Anticommutators of three-fermion operators for the Hubbard model on an infinite decorated chain of five sites per cell

The number of electrons is free. h is the hopping below for each spin, plus U(n↑ − ½)(n↓ − ½) on each site of one cell. H is the sum of h over all shifts of the site numbers by multiples of 5. Enclose the ground-state energy per cell, e₀, for
  (a) the hopping (−3c₁†c₄ − 3c₁†c₅ − 2c₂†c₄ − 3c₃†c₅ − 3c₃†c₇ − 4c₄†c₆ − 4c₄†c₉ − 3c₅†c₆ − 3c₅†c₁₀ + h.c.), with U = 8
  (b) the hopping (−4c₁†c₄ − 2c₁†c₅ − 2c₂†c₄ − 2c₃†c₅ − 4c₃†c₇ − 2c₄†c₆ − 2c₄†c₉ − 2c₅†c₆ − 3c₅†c₁₀ + h.c.), with U = 24, 24, 24, 24, 8 site by site
  (c) the hopping (−2c₁†c₄ − c₁†c₅ − c₂†c₄ − c₃†c₅ − c₃†c₇ − c₄†c₆ − 4c₄†c₉ − 2c₅†c₆ − 2c₅†c₁₀ + h.c.), with U = 8, 16, 8, 8, 8 site by site
  (d) the hopping (−3c₁†c₄ − 2c₁†c₅ − c₂†c₄ − c₃†c₅ − 2c₃†c₇ − c₄†c₆ − 2c₄†c₉ − 2c₅†c₆ − 3c₅†c₁₀ + h.c.), with U = 24

Bounds are rounded outwards (lower ones down, upper ones up). Percentages come from the rounded numbers as printed.

(a) For the annihilator χ of one site and spin, let ζ = 2n − 1 for the opposite spin there. Let η be (U/8)ζχ plus each neighbour's annihilator times a share of that bond's hopping. Then η†η + ηη† is the number r², the sum of the squared coefficients. With A = rχ + η and B = rχ − η, A†A + BB† = 2r(r + K), where K is the site's shares of the bonds plus half its interaction. So K ≥ −r. Take, for one translate of each site,
  at c₆, η = ζc₆ − (3/2)c₄ − c₅ − c₉ − c₁₀, r² = 1 + 9/4 + 1 + 1 + 1 = 25/4
  at c₇, η = ζc₇ − (3/2)c₃ − (1/2)c₉, r² = 1 + 9/4 + 1/4 = 7/2
  at c₃, η = ζc₃ − c₅ − (3/2)c₇, r² = 1 + 1 + 9/4 = 17/4
  at c₉, η = ζc₉ − 2c₄ − 2c₆ − (3/2)c₇ − (5/2)c₁₁ − 2c₁₄, r² = 1 + 4 + 4 + 9/4 + 25/4 + 4 = 43/2
  at c₁₀, η = ζc₁₀ − (3/2)c₅ − 2c₆ − 2c₈ − 2c₁₁ − (3/2)c₁₅, r² = 1 + 9/4 + 4 + 4 + 4 + 9/4 = 35/2
Each bond's two shares add up to its hopping, so H is the sum of the K over sites and spins, and e₀ ≥ −2(5/2 + √14/2 + √17/2 + √86/2 + √70/2) = −5 − √14 − √17 − √70 − √86 ≥ −30.5050.

For an upper bound, use a product of dimers, between which hopping has mean 0. A dimer with hopping t and repulsions U and U′ has the ground-state energy −√(4t² + (U + U′)²/16), and a lone electron has −U/4. Take the dimers 3–7, 4–6, 8–12, 9–11 and 10–15, repeated every ten sites. Averaging over two cells, e₀ ≤ (−√(36 + 16) − √(64 + 16) − √(36 + 16) − √(64 + 16) − √(36 + 16))/2 = −4√5 − 3√13 ≤ −19.7609.

Hence −30.5050 ≤ e₀ ≤ −19.7609, a gap of 110% of the trial energy's depth below the level of separate atoms (at −10).

(b) Take, for one translate of each site,
  at c₆, η = 3ζc₆ − c₄ − c₅ − 2c₉ − c₁₀, r² = 9 + 1 + 1 + 4 + 1 = 16
  at c₇, η = 3ζc₇ − 2c₃ − c₉, r² = 9 + 4 + 1 = 14
  at c₃, η = 3ζc₃ − c₅ − 2c₇, r² = 9 + 1 + 4 = 14
  at c₉, η = 3ζc₉ − c₄ − 2c₆ − c₇ − c₁₁ − c₁₄, r² = 9 + 1 + 4 + 1 + 1 + 1 = 17
  at c₁₀, η = ζc₁₀ − (3/2)c₅ − c₆ − c₈ − c₁₁ − (3/2)c₁₅, r² = 1 + 9/4 + 1 + 1 + 1 + 9/4 = 17/2
So e₀ ≥ −2(4 + √14 + √14 + √17 + √34/2) = −8 − 4√14 − 2√17 − √34 ≥ −37.0438.

Take the dimers 1–4, 3–7, 6–9, 8–12 and 10–15, repeated every ten sites. Averaging over two cells, e₀ ≤ (−√(64 + 144) − √(64 + 144) − √(64 + 144) − √(64 + 144) − √(36 + 16))/2 = −9√13 ≤ −32.4499.

Hence −37.0438 ≤ e₀ ≤ −32.4499, a gap of 71% of the trial energy's depth below the level of separate atoms (at −26).

(c) Take, for one translate of each site,
  at c₆, η = ζc₆ − (1/2)c₄ − c₅ − (1/2)c₉ − (1/2)c₁₀, r² = 1 + 1/4 + 1 + 1/4 + 1/4 = 11/4
  at c₇, η = 2ζc₇ − (1/2)c₃ − (1/2)c₉, r² = 4 + 1/4 + 1/4 = 9/2
  at c₃, η = ζc₃ − (1/2)c₅ − (1/2)c₇, r² = 1 + 1/4 + 1/4 = 3/2
  at c₉, η = ζc₉ − 2c₄ − (3/2)c₆ − (1/2)c₇ − (1/2)c₁₁ − 2c₁₄, r² = 1 + 4 + 9/4 + 1/4 + 1/4 + 4 = 47/4
  at c₁₀, η = ζc₁₀ − c₅ − (1/2)c₆ − (1/2)c₈ − c₁₁ − c₁₅, r² = 1 + 1 + 1/4 + 1/4 + 1 + 1 = 9/2
So e₀ ≥ −2(√11/2 + 3√2/2 + √6/2 + √47/2 + 3√2/2) = −6√2 − √6 − √11 − √47 ≥ −21.1071.

Take the dimers 3–7, 5–6, 8–12, 9–14 and 10–11, repeated every ten sites. Averaging over two cells, e₀ ≤ (−√(4 + 36) − √(16 + 16) − √(4 + 36) − √(64 + 16) − √(16 + 16))/2 = −4√2 − 2√5 − 2√10 ≤ −16.4535.

Hence −21.1071 ≤ e₀ ≤ −16.4535, a gap of 104% of the trial energy's depth below the level of separate atoms (at −12).

(d) Take, for one translate of each site,
  at c₆, η = 3ζc₆ − (1/2)c₄ − c₅ − (3/2)c₉ − c₁₀, r² = 9 + 1/4 + 1 + 9/4 + 1 = 27/2
  at c₇, η = 3ζc₇ − c₃ − (1/2)c₉, r² = 9 + 1 + 1/4 = 41/4
  at c₃, η = 3ζc₃ − (1/2)c₅ − c₇, r² = 9 + 1/4 + 1 = 41/4
  at c₉, η = 3ζc₉ − c₄ − (3/2)c₆ − (1/2)c₇ − (1/2)c₁₁ − c₁₄, r² = 9 + 1 + 9/4 + 1/4 + 1/4 + 1 = 55/4
  at c₁₀, η = 3ζc₁₀ − (3/2)c₅ − c₆ − (1/2)c₈ − c₁₁ − (3/2)c₁₅, r² = 9 + 9/4 + 1 + 1/4 + 1 + 9/4 = 63/4
So e₀ ≥ −2(3√6/2 + √41/2 + √41/2 + √55/2 + 3√7/2) = −3√6 − 3√7 − 2√41 − √55 ≥ −35.5082.

Take the dimers 1–4, 3–7, 6–9, 8–12 and 10–15, repeated every ten sites. Averaging over two cells, e₀ ≤ (−√(36 + 144) − √(16 + 144) − √(36 + 144) − √(16 + 144) − √(36 + 144))/2 = −9√5 − 4√10 ≤ −32.7737.

Hence −35.5082 ≤ e₀ ≤ −32.7737, a gap of 99% of the trial energy's depth below the level of separate atoms (at −30).